Kambe's coupling scheme for a Heisenberg magnet on a graph of six sites and 15 bonds

Site i has spin sᵢ and spin vector Sᵢ (ħ = 1). Find the lowest eigenvalue E₀, and the fields h at which the magnetization jumps when −hΣᵢ Sᵢᶻ is added, for
  (a) H = 6S₁·S₂ − S₁·S₃ − S₁·S₄ + 5S₁·S₅ + 3S₁·S₆ − S₂·S₃ − S₂·S₄ + 5S₂·S₅ + 3S₂·S₆ + 4S₃·S₄ + 5S₃·S₅ + 3S₃·S₆ + 5S₄·S₅ + 3S₄·S₆ + 3S₅·S₆, with all spins 1/2
  (b) H = −2S₁·S₂ + 3S₁·S₃ + 3S₁·S₄ + S₁·S₅ + 3S₁·S₆ + 3S₂·S₃ + 3S₂·S₄ + S₂·S₅ + 3S₂·S₆ + S₃·S₄ + S₃·S₅ + 3S₃·S₆ + S₄·S₅ + 3S₄·S₆ + 3S₅·S₆, with all spins 1/2
  (c) H = 3S₁·S₂ + 2S₁·S₃ + 2S₁·S₄ + 3S₁·S₅ + S₁·S₆ + 2S₂·S₃ + 2S₂·S₄ + 3S₂·S₅ + S₂·S₆ − 2S₃·S₄ + 3S₃·S₅ + S₃·S₆ + 3S₄·S₅ + S₄·S₆ + S₅·S₆, with all spins 1/2
  (d) H = 5S₁·S₂ + 6S₁·S₃ + 6S₁·S₄ + 2S₁·S₅ + 2S₁·S₆ + 6S₂·S₃ + 6S₂·S₄ + 2S₂·S₅ + 2S₂·S₆ + 5S₃·S₄ + 2S₃·S₅ + 2S₃·S₆ + 2S₄·S₅ + 2S₄·S₆ + 2S₅·S₆, with all spins 1/2

(a) Let A = S₁ + S₂, B = S₃ + S₄, C = A + B, D = C + S₅, S = D + S₆. Then
  H = 6S₁·S₂ + 4S₃·S₄ − A·B + 5C·S₅ + 3D·S₆ = (7/2)A² + (5/2)B² − 3C² + D² + (3/2)S² − 21/2.
These squares commute, a group of spin p has the square p(p + 1), and only the triangle rule ties their spins. For each spin of each group, keep the least sum of the terms within it, with the spins of its two parts that reach it:
  For A, spin 0 gives 0; 1 gives 7
  For B, spin 0 gives 0; 1 gives 5
  For C, spin 0 from (0, 0) gives 0; 1 from (0, 1) gives 5 − 6 = −1; 2 from (1, 1) gives 7 + 5 − 18 = −6
  For D, spin 1/2 from (1, 1/2) gives −1 + 3/4 = −1/4; 3/2 from (2, 1/2) gives −6 + 15/4 = −9/4; 5/2 from (2, 1/2) gives −6 + 35/4 = 11/4
  For S, spin 0 from (1/2, 1/2) gives −1/4; 1 from (3/2, 1/2) gives −9/4 + 3 = 3/4; 2 from (3/2, 1/2) gives −9/4 + 9 = 27/4; 3 from (5/2, 1/2) gives 11/4 + 18 = 83/4

So E₀ = −1/4 − 21/2 = −43/4, at total spin 0. Minimizing each square separately would give −111/4, 158% too low. The slopes of the lower convex hull of the last line are the fields: the magnetization jumps to 1 at h = 1, to 2 at h = 6 and to 3 at h = 14.

(b) With the same groups,
  H = −2S₁·S₂ + S₃·S₄ + 3A·B + C·S₅ + 3D·S₆ = −(5/2)A² − B² + C² − D² + (3/2)S² − 3/4.
The least partial sums are
  For A, spin 0 gives 0; 1 gives −5
  For B, spin 0 gives 0; 1 gives −2
  For C, spin 0 from (1, 1) gives −5 − 2 = −7; 1 from (1, 1) gives −5 − 2 + 2 = −5; 2 from (1, 1) gives −5 − 2 + 6 = −1
  For D, spin 1/2 from (0, 1/2) gives −7 − 3/4 = −31/4; 3/2 from (1, 1/2) gives −5 − 15/4 = −35/4; 5/2 from (2, 1/2) gives −1 − 35/4 = −39/4
  For S, spin 0 from (1/2, 1/2) gives −31/4; 1 from (3/2, 1/2) gives −35/4 + 3 = −23/4; 2 from (5/2, 1/2) gives −39/4 + 9 = −3/4; 3 from (5/2, 1/2) gives −39/4 + 18 = 33/4

So E₀ = −31/4 − 3/4 = −17/2, at total spin 0. Minimizing each square separately would give −33/2, 94% too low. The magnetization jumps to 1 at h = 2, to 2 at h = 5 and to 3 at h = 9.

(c) With the same groups,
  H = 3S₁·S₂ − 2S₃·S₄ + 2A·B + 3C·S₅ + D·S₆ = (1/2)A² − 2B² − (1/2)C² + D² + (1/2)S² − 9/4.
The least partial sums are
  For A, spin 0 gives 0; 1 gives 1
  For B, spin 0 gives 0; 1 gives −4
  For C, spin 0 from (1, 1) gives 1 − 4 = −3; 1 from (0, 1) gives −4 − 1 = −5; 2 from (1, 1) gives 1 − 4 − 3 = −6
  For D, spin 1/2 from (1, 1/2) gives −5 + 3/4 = −17/4; 3/2 from (2, 1/2) gives −6 + 15/4 = −9/4; 5/2 from (2, 1/2) gives −6 + 35/4 = 11/4
  For S, spin 0 from (1/2, 1/2) gives −17/4; 1 from (1/2, 1/2) gives −17/4 + 1 = −13/4; 2 from (3/2, 1/2) gives −9/4 + 3 = 3/4; 3 from (5/2, 1/2) gives 11/4 + 6 = 35/4

So E₀ = −17/4 − 9/4 = −13/2, at total spin 0. Minimizing each square separately would give −17/2, 31% too low. The magnetization jumps to 1 at h = 1, to 2 at h = 4 and to 3 at h = 8.

(d) With the same groups,
  H = 5S₁·S₂ + 5S₃·S₄ + 6A·B + 2C·S₅ + 2D·S₆ = −(1/2)A² − (1/2)B² + 2C² + S² − 9.
The least partial sums are
  For A, spin 0 gives 0; 1 gives −1
  For B, spin 0 gives 0; 1 gives −1
  For C, spin 0 from (1, 1) gives −1 − 1 = −2; 1 from (1, 1) gives −1 − 1 + 4 = 2; 2 from (1, 1) gives −1 − 1 + 12 = 10
  For D, spin 1/2 from (0, 1/2) gives −2; 3/2 from (1, 1/2) gives 2; 5/2 from (2, 1/2) gives 10
  For S, spin 0 from (1/2, 1/2) gives −2; 1 from (1/2, 1/2) gives −2 + 2 = 0; 2 from (3/2, 1/2) gives 2 + 6 = 8; 3 from (5/2, 1/2) gives 10 + 12 = 22

So E₀ = −2 − 9 = −11, at total spin 0. Every square is at its own optimum. The magnetization jumps to 1 at h = 2, to 2 at h = 8 and to 3 at h = 14.